Sharing out the kinetic energy in H₇⁶⁺ as a piece of the face-centred cubic lattice

Nuclei 1–7, each of charge 1, are fixed at (0,0,1), (0,1,0), (0,1,2), (1,1,1), (2,1,0), (2,1,2) and (2,2,1), in units of 2.5/√2. An electron in ℝ³, at distances r₁, …, r₇ from them, has H = −½Δ − 1/r₁ − … − 1/r₇ in atomic units. How well do fragments of fewer than 7 nuclei bound its ground energy E from below?

Bounds are rounded outwards (lower ones down, upper ones up). Gaps, and the percentages of them closed, come from the printed bounds.

The point group C₂h makes the sites within {1,7} and {2,3,5,6} equivalent. The distances are
site | to 1 | to 2 | to 3 | to 4 | to 5 | to 6 | to 7
1 | 0 | 2.5 | 2.5 | 2.5 | 4.33 | 4.33 | 5
2 | 2.5 | 0 | 3.54 | 2.5 | 3.54 | 5 | 4.33
4 | 2.5 | 2.5 | 2.5 | 0 | 2.5 | 2.5 | 2.5

If H is an average of Hamiltonians with charges on fewer sites, E is at least the average of their ground energies, since H's ground state is a trial state for each of these fragments. If each fragment's weight is shared among its images under C₂h, it's enough to match the total charges 2 on {1,7}, 4 on {2,3,5,6} and 1 on {4}. Single atoms do best with charge 7 each and the weights 2/7, 4/7 and 1/7, which gives E ≥ −24.5. For more sites, a search with linear programs picks weights, and charges in steps of 0.5. Beyond pairs it skips some sets of sites, favouring the most spread out. Pairs are certified in spheroidal coordinates, larger fragments by Birman–Schwinger.

With nearest-neighbour pairs:
−½Δ − 3/r₁ − 4/r₂ (sites 2.5 apart) ≥ −9.21, weight 2/3
−½Δ − 4/r₂ − 3/r₄ (sites 2.5 apart) ≥ −9.21, weight 1/3
The charges add up: (2/3)(3) = 2 on {1,7}; (2/3)(4) + (1/3)(4) = 4 on {2,3,5,6}; (1/3)(3) = 1 on {4}. So E ≥ −(2/3)(9.21) − (1/3)(9.21) ≥ −9.21.

With all pairs:
−½Δ − 3.5/r₁ − 3.5/r₄ (sites 2.5 apart) ≥ −7.55, weight 2/7
−½Δ − 3.5/r₁ − 3.5/r₇ (sites 5 apart) ≥ −6.83, weight 1/7
−½Δ − 3.5/r₂ − 3.5/r₆ (sites 5 apart) ≥ −6.83, weight 4/7
The charges add up: (2/7)(3.5) + (1/7)(7) = 2 on {1,7}; (4/7)(7) = 4 on {2,3,5,6}; (2/7)(3.5) = 1 on {4}. So E ≥ −(2/7)(7.55) − (1/7)(6.83) − (4/7)(6.83) ≥ −7.04.

With triples:
−½Δ − 2.5/r₁ − 2.5/r₄ − 2.5/r₇ (sites 2.5, 5, 2.5 apart) ≥ −5.16, weight 2/15
−½Δ − 2/r₁ − 2/r₅ − 2/r₆ (sites 4.33, 4.33, 3.54 apart) ≥ −3.08, weight 1/3
−½Δ − 2.5/r₁ − 2.5/r₅ − 2.5/r₆ ≥ −4.48, weight 4/15
−½Δ − 2.5/r₂ − 2.5/r₄ − 2.5/r₆ (sites 2.5, 5, 2.5 apart) ≥ −5.16, weight 4/15
The charges add up: (2/15)(5) + (1/3)(2) + (4/15)(2.5) = 2 on {1,7}; (1/3)(4) + (4/15)(5) + (4/15)(5) = 4 on {2,3,5,6}; (2/15)(2.5) + (4/15)(2.5) = 1 on {4}. So E ≥ −(2/15)(5.16) − (1/3)(3.08) − (4/15)(4.48) − (4/15)(5.16) ≥ −4.29.

With quadruples:
−½Δ − 1.5/r₁ − 1.5/r₂ − 1.5/r₆ − 1.5/r₇ (sites 2.5, 4.33, 5, 5, 4.33, 2.5 apart) ≥ −2.53, weight 2/9
−½Δ − 2/r₁ − 1.5/r₄ − 2/r₅ − 2/r₆ (sites 2.5, 4.33, 4.33, 2.5, 2.5, 3.54 apart) ≥ −3.80, weight 2/3
−½Δ − 1.5/r₂ − 1.5/r₃ − 1.5/r₅ − 1.5/r₆ (sites 3.54, 3.54, 5, 5, 3.54, 3.54 apart) ≥ −2.40, weight 1/9
The charges add up: (2/9)(3) + (2/3)(2) = 2 on {1,7}; (2/9)(3) + (2/3)(4) + (1/9)(6) = 4 on {2,3,5,6}; (2/3)(1.5) = 1 on {4}. So E ≥ −(2/9)(2.53) − (2/3)(3.80) − (1/9)(2.40) ≥ −3.37.

All 7 nuclei together, with 12 Sturmian shells each, give −2.9175 ≤ E ≤ −2.9107 in 2.7 s. Gaps are measured from −2.9107.
fragments | site sets tried | lower | gap/(−E) | previous gap closed | added time
atoms | 3 | −24.5 | 742% | – | –
nearest-neighbour pairs | 3 | −9.21 | 216% | 71% | 0.3 s
all pairs | 7 | −7.04 | 142% | 34% | 0.2 s
triples | 7 | −4.29 | 47% | 67% | 7.4 s
quadruples | 8 | −3.37 | 16% | 67% | 17 s

By weight, the chosen pairs are 4.29 apart, against 3.40 over all 21 pairs. Searching again without one pair and its equivalents takes −7.04 to −7.14 for {2,6}, −7.07 for {1,7} and −7.04 for {1,4}. The pair bound lets each fragment choose its own state, with these uncertified moments:
state | ⟨−½Δ⟩ | ⟨1/r⟩ at 1,7 | ⟨1/r⟩ at 2,3,5,6 | ⟨1/r⟩ at 4
{1,4}, charges 3.5, 3.5 | 6.03 | 1.94 | – | 1.94
{1,7}, charges 3.5, 3.5 | 6.12 | 1.85 | – | –
{2,6}, charges 3.5, 3.5 | 6.12 | – | 1.85 | –
all 7 | 0.58 | 0.423 | 0.409 | 1.01
On average they pay 6.09 of kinetic energy for 13.1 of attraction, where the real state pays 0.58 for 3.5.

The nuclei repel by at least 6.655, so the −7.04 from all pairs, unlike the atoms' bound, puts this geometry above −0.5, the energy of hydrogen and 6 distant bare nuclei.